A particle in a convex octagon

The vertices are A(6, 0), B(9, 0), C(10, 6), D(9, 9), E(2, 8), F(0, 6), G(0, 2) and H(2, 1). Bound the lowest eigenvalue λ of the continuum −∇² with hard walls.

Bounds are rounded outwards (lower ones down, upper ones up), and mean energies are rounded up. Gaps and errors come from the printed bounds.

Each side has a linear function d that vanishes on it, and a point's distance from it is d/|∇d|.

side | function | length | value at (5, 4) | length/distance
AB | d₁ = y | 3 | 4 | 3/4
BC | d₂ = y + 54 − 6x | √37 | 28 | 37/28
CD | d₃ = 36 − 3x − y | √10 | 17 | 10/17
DE | d₄ = x + 54 − 7y | 5√2 | 31 | 50/31
EF | d₅ = x + 6 − y | 2√2 | 7 | 4/7
FG | d₆ = x | 4 | 5 | 4/5
GH | d₇ = x + 2y − 4 | √5 | 9 | 5/9
HA | d₈ = x + 4y − 6 | √17 | 15 | 17/15

The area is S = 73, the perimeter P = 32.504, and the last column adds up to Q = 7.3329. As 11d₂ + 25d₄ + 41d₈ = 1698, the inradius is R ≤ 1698/(11√37 + 125√2 + 41√17) ≤ 4.115. With j = 2.4048255… the first zero of J₀, the classical inequalities for convex regions give:

name | inequality | bound
Hersch | λ ≥ (π/2R)² | 0.1457
Makai | λ ≥ (πP/4S)² | 0.1222
Faber–Krahn | λ ≥ πj²/S | 0.2488
Pólya–Szegő | λ ≤ j²Q/2S | 0.2905
Pólya | λ ≤ (πP/2S)² | 0.4892

Next, |∇ψ|² = (∂yψ)² + (∂xψ)². The longest chords in these directions are 9×(0, 1) (between D and B) and 10×(1, 0) (between F and C). On a chord t×v, the squared derivative along v costs at least π²/t², so λ ≥ π²(1/81 + 1/100) ≥ 0.2205.

Barta's bound is the infimum of −∇²φ/φ for a positive φ. With φ = d₁^0.5 d₂^0.6 d₃^0.4 d₄^0.9 d₅^0.1 d₆^0.9 d₇^0.1 d₈^0.5 that ratio is

0.25/d₁² + 8.88/d₂² + 2.4/d₃² + 4.5/d₄² + 0.18/d₅² + 0.09/d₆² + 0.45/d₇² + 4.25/d₈² − 0.6/(d₁d₂) + 0.4/(d₁d₃) + 6.3/(d₁d₄) + 0.1/(d₁d₅) − 0.2/(d₁d₇) − 2/(d₁d₈) − 8.16/(d₂d₃) + 14.04/(d₂d₄) + 0.84/(d₂d₅) + 6.48/(d₂d₆) + 0.48/(d₂d₇) + 1.2/(d₂d₈) − 2.88/(d₃d₄) + 0.16/(d₃d₅) + 2.16/(d₃d₆) + 0.4/(d₃d₇) + 2.8/(d₃d₈) − 1.44/(d₄d₅) − 1.62/(d₄d₆) + 2.34/(d₄d₇) + 24.3/(d₄d₈) − 0.18/(d₅d₆) + 0.02/(d₅d₇) + 0.3/(d₅d₈) − 0.18/(d₆d₇) − 0.9/(d₆d₈) − 0.9/(d₇d₈).

Exact Bernstein coefficients on 10 triangles show it to be at least 0.194. At (4.5, 4.1), where d = (4.1, 31.1, 18.4, 29.8, 6.4, 4.5, 8.7, 14.9), it is 0.1949. This bound is below Faber–Krahn's.

Crouzeix–Raviart elements prove λ₂ ≥ 0.596, so Temple's bound is mean − variance/(0.596 − mean). The trial states are d₁d₂d₃d₄d₅d₆d₇d₈ times a polynomial. The mean energy and variance below belong to the polynomial that is best for Temple, and Rayleigh's upper bound has its own.

degree | terms | mean | variance | Temple | Rayleigh | gap/Rayleigh | time
0 | 1 | 0.3353 | 0.06014 | 0.1046 | 0.3353 | 69% | 10 ms
1 | 3 | 0.31973 | 0.05623 | 0.1161 | 0.3109 | 63% | 10 ms
2 | 6 | 0.3060 | 0.05163 | 0.1279 | 0.2892 | 56% | 20 ms
4 | 15 | 0.306983 | 0.044562 | 0.1527 | 0.2753 | 45% | 20 ms
6 | 28 | 0.3055 | 0.03983 | 0.1683 | 0.2699 | 38% | 30 ms
8 | 45 | 0.30423 | 0.03631 | 0.1797 | 0.2677 | 33% | 60 ms

Lehmann–Goerisch with 1191 quintic finite-element functions gives 0.2656107 ≤ λ ≤ 0.2656110. Measured from the latter, Temple's error at degree 8 is about 41 times Rayleigh's. At H, with 167.5°, ψ grows as r^1.07, but these polynomials as r².